Frustration among nine commuting Pauli strings on five qubits

Each site has a spin ½ with Pauli matrices X, Y, Z, and a string is a product of these. Using the relations among its commuting terms, find the lowest eigenvalue E₀ of
  (a) H = −Y₁Z₂Y₃ − X₁Y₂X₄ − Z₁X₂Z₅ − Z₁Z₃Y₄ + X₁X₃X₅ − Y₂Z₃Y₅ − Y₃X₄Z₅ − X₁Z₂X₃Y₄ − Y₁Z₂X₄Z₅
  (b) H = 3Z₁Y₂Y₄ + 2X₁X₂Z₅ + 3X₁Z₃Z₄ − 3Z₁X₃X₅ − 2Y₁X₄Y₅ − 3X₂X₃X₄ − 2Z₂Z₄X₅ − 3Y₃Y₄Z₅ − Y₂X₃Y₄X₅
  (c) H = 2X₁Z₂Y₃ + 4Z₁X₂Z₅ − 2Z₁X₃Z₄ − 2X₁X₄Y₅ + 3X₂Z₃X₄ − 2Z₂Z₄X₅ + 3Y₃Y₄Z₅ − 2Y₂Z₃Y₄X₅ + 3Z₂Y₃X₄Y₅
  (d) H = Y₁X₂Y₃ + Z₁Y₂Y₄ − X₁Z₃Z₄ − Y₃Y₄Y₅ − Z₁Y₂Y₃Y₅ + X₁Y₂Z₄X₅ + Y₁X₂Y₄Y₅ + Z₁Z₃Y₄X₅ − Y₂X₃Y₄Z₅

(a) Give each string the sign that H favours: g₁ = Y₁Z₂Y₃, g₂ = X₁Y₂X₄, g₃ = Z₁X₂Z₅, g₄ = Z₁Z₃Y₄, g₅ = −X₁X₃X₅, g₆ = Y₂Z₃Y₅, g₇ = Y₃X₄Z₅, g₈ = X₁Z₂X₃Y₄, g₉ = Y₁Z₂X₄Z₅. With the projectors uₖ = (1 − gₖ)/2,
  H = −9 + 2u₁ + 2u₂ + 2u₃ + 2u₄ + 2u₅ + 2u₆ + 2u₇ + 2u₈ + 2u₉.

Where a product is −1, at least one factor is −1. Among the frustrated products are
  g₁g₄g₈ = (−X₁Z₂X₃Y₄)(X₁Z₂X₃Y₄) = −1, so u₁ + u₄ + u₈ ≥ 1
  g₂g₃g₉ = (−Y₁Z₂X₄Z₅)(Y₁Z₂X₄Z₅) = −1, so u₂ + u₃ + u₉ ≥ 1
With weights 2 and 2 they add up to 2u₁ + 2u₂ + 2u₃ + 2u₄ + 2u₈ + 2u₉ ≥ 4. No coefficient exceeds H's, so E₀ ≥ −9 + 4 = −5.

The strings g₁, g₂, g₃, g₄ and g₅ are independent, so some state has g₁ = g₃ = g₄ = g₅ = 1, g₂ = −1. In it
  g₆ = g₁g₃g₅ = 1
  g₇ = −g₁g₂g₃ = 1
  g₈ = −g₁g₄ = −1
  g₉ = −g₂g₃ = 1
It pays for g₂ and g₈, and has energy −9 + 2 + 2 = −5. The bounds meet, so E₀ = −5.

(b) Let g₁ = −Z₁Y₂Y₄, g₂ = −X₁X₂Z₅, g₃ = −X₁Z₃Z₄, g₄ = Z₁X₃X₅, g₅ = Y₁X₄Y₅, g₆ = X₂X₃X₄, g₇ = Z₂Z₄X₅, g₈ = Y₃Y₄Z₅, g₉ = Y₂X₃Y₄X₅. Then
  H = −22 + 6u₁ + 4u₂ + 6u₃ + 6u₄ + 4u₅ + 6u₆ + 4u₇ + 6u₈ + 2u₉.

Among the frustrated products are
  g₁g₄g₉ = (−Y₂X₃Y₄X₅)(Y₂X₃Y₄X₅) = −1, so u₁ + u₄ + u₉ ≥ 1
  g₁g₂g₅g₇ = (Y₁Z₂Y₄Z₅)(Y₁X₄Y₅)(Z₂Z₄X₅) = (−Z₂Z₄X₅)(Z₂Z₄X₅) = −1, so u₁ + u₂ + u₅ + u₇ ≥ 1
With weights 2 and 4 they add up to 6u₁ + 4u₂ + 2u₄ + 4u₅ + 4u₇ + 2u₉ ≥ 6, so E₀ ≥ −22 + 6 = −16.

The strings g₁, g₂, g₃, g₄ and g₅ are independent, so some state has g₁ = g₃ = g₄ = g₅ = 1, g₂ = −1. In it
  g₆ = −g₂g₄g₅ = 1
  g₇ = −g₁g₂g₅ = 1
  g₈ = g₃g₄g₅ = 1
  g₉ = −g₁g₄ = −1
It pays for g₂ and g₉, and has energy −22 + 4 + 2 = −16. The bounds meet, so E₀ = −16.

(c) Let g₁ = −X₁Z₂Y₃, g₂ = −Z₁X₂Z₅, g₃ = Z₁X₃Z₄, g₄ = X₁X₄Y₅, g₅ = −X₂Z₃X₄, g₆ = Z₂Z₄X₅, g₇ = −Y₃Y₄Z₅, g₈ = Y₂Z₃Y₄X₅, g₉ = −Z₂Y₃X₄Y₅. Then
  H = −23 + 4u₁ + 8u₂ + 4u₃ + 4u₄ + 6u₅ + 4u₆ + 6u₇ + 4u₈ + 6u₉.

Among the frustrated products are
  g₆g₇g₉ = (Z₂Y₃X₄Y₅)(−Z₂Y₃X₄Y₅) = −1, so u₆ + u₇ + u₉ ≥ 1
  g₅g₇g₈g₉ = (X₂X₃Z₄Z₅)(Y₂Z₃Y₄X₅)(−Z₂Y₃X₄Y₅) = (Z₂Y₃X₄Y₅)(−Z₂Y₃X₄Y₅) = −1, so u₅ + u₇ + u₈ + u₉ ≥ 1
With weights 4 and 2 they add up to 2u₅ + 4u₆ + 6u₇ + 2u₈ + 6u₉ ≥ 6, so E₀ ≥ −23 + 6 = −17.

The strings g₁, g₂, g₃, g₄ and g₅ are independent, so some state has g₁ = g₂ = g₃ = g₄ = g₅ = 1. In it
  g₆ = g₁g₂g₃g₄g₅ = 1
  g₇ = −g₂g₃g₅ = −1
  g₈ = g₁g₂g₃g₄ = 1
  g₉ = g₁g₄ = 1
It pays for g₇, and has energy −23 + 6 = −17. The bounds meet, so E₀ = −17.

(d) Let g₁ = −Y₁X₂Y₃, g₂ = −Z₁Y₂Y₄, g₃ = X₁Z₃Z₄, g₄ = Y₃Y₄Y₅, g₅ = Z₁Y₂Y₃Y₅, g₆ = −X₁Y₂Z₄X₅, g₇ = −Y₁X₂Y₄Y₅, g₈ = −Z₁Z₃Y₄X₅, g₉ = Y₂X₃Y₄Z₅. Then
  H = −9 + 2u₁ + 2u₂ + 2u₃ + 2u₄ + 2u₅ + 2u₆ + 2u₇ + 2u₈ + 2u₉.

Among the frustrated products are
  g₂g₄g₅ = (−Z₁Y₂Y₃Y₅)(Z₁Y₂Y₃Y₅) = −1, so u₂ + u₄ + u₅ ≥ 1
  g₅g₈g₉ = (−Y₂X₃Y₄Z₅)(Y₂X₃Y₄Z₅) = −1, so u₅ + u₈ + u₉ ≥ 1
  g₂g₃g₆g₈ = (Y₁Y₂Z₃X₄)(−X₁Y₂Z₄X₅)(−Z₁Z₃Y₄X₅) = (Z₁Z₃Y₄X₅)(−Z₁Z₃Y₄X₅) = −1, so u₂ + u₃ + u₆ + u₈ ≥ 1
  g₃g₄g₆g₉ = (−X₁X₃X₄Y₅)(−X₁Y₂Z₄X₅)(Y₂X₃Y₄Z₅) = (−Y₂X₃Y₄Z₅)(Y₂X₃Y₄Z₅) = −1, so u₃ + u₄ + u₆ + u₉ ≥ 1
With weights 1, 1, 1 and 1 they add up to 2u₂ + 2u₃ + 2u₄ + 2u₅ + 2u₆ + 2u₈ + 2u₉ ≥ 4, so E₀ ≥ −9 + 4 = −5.

The strings g₁, g₂, g₃, g₄ and g₆ are independent, so some state has g₁ = g₂ = g₃ = g₄ = 1, g₆ = −1. In it
  g₅ = −g₂g₄ = −1
  g₇ = g₁g₄ = 1
  g₈ = −g₂g₃g₆ = 1
  g₉ = −g₃g₄g₆ = 1
It pays for g₅ and g₆, and has energy −9 + 2 + 2 = −5. The bounds meet, so E₀ = −5.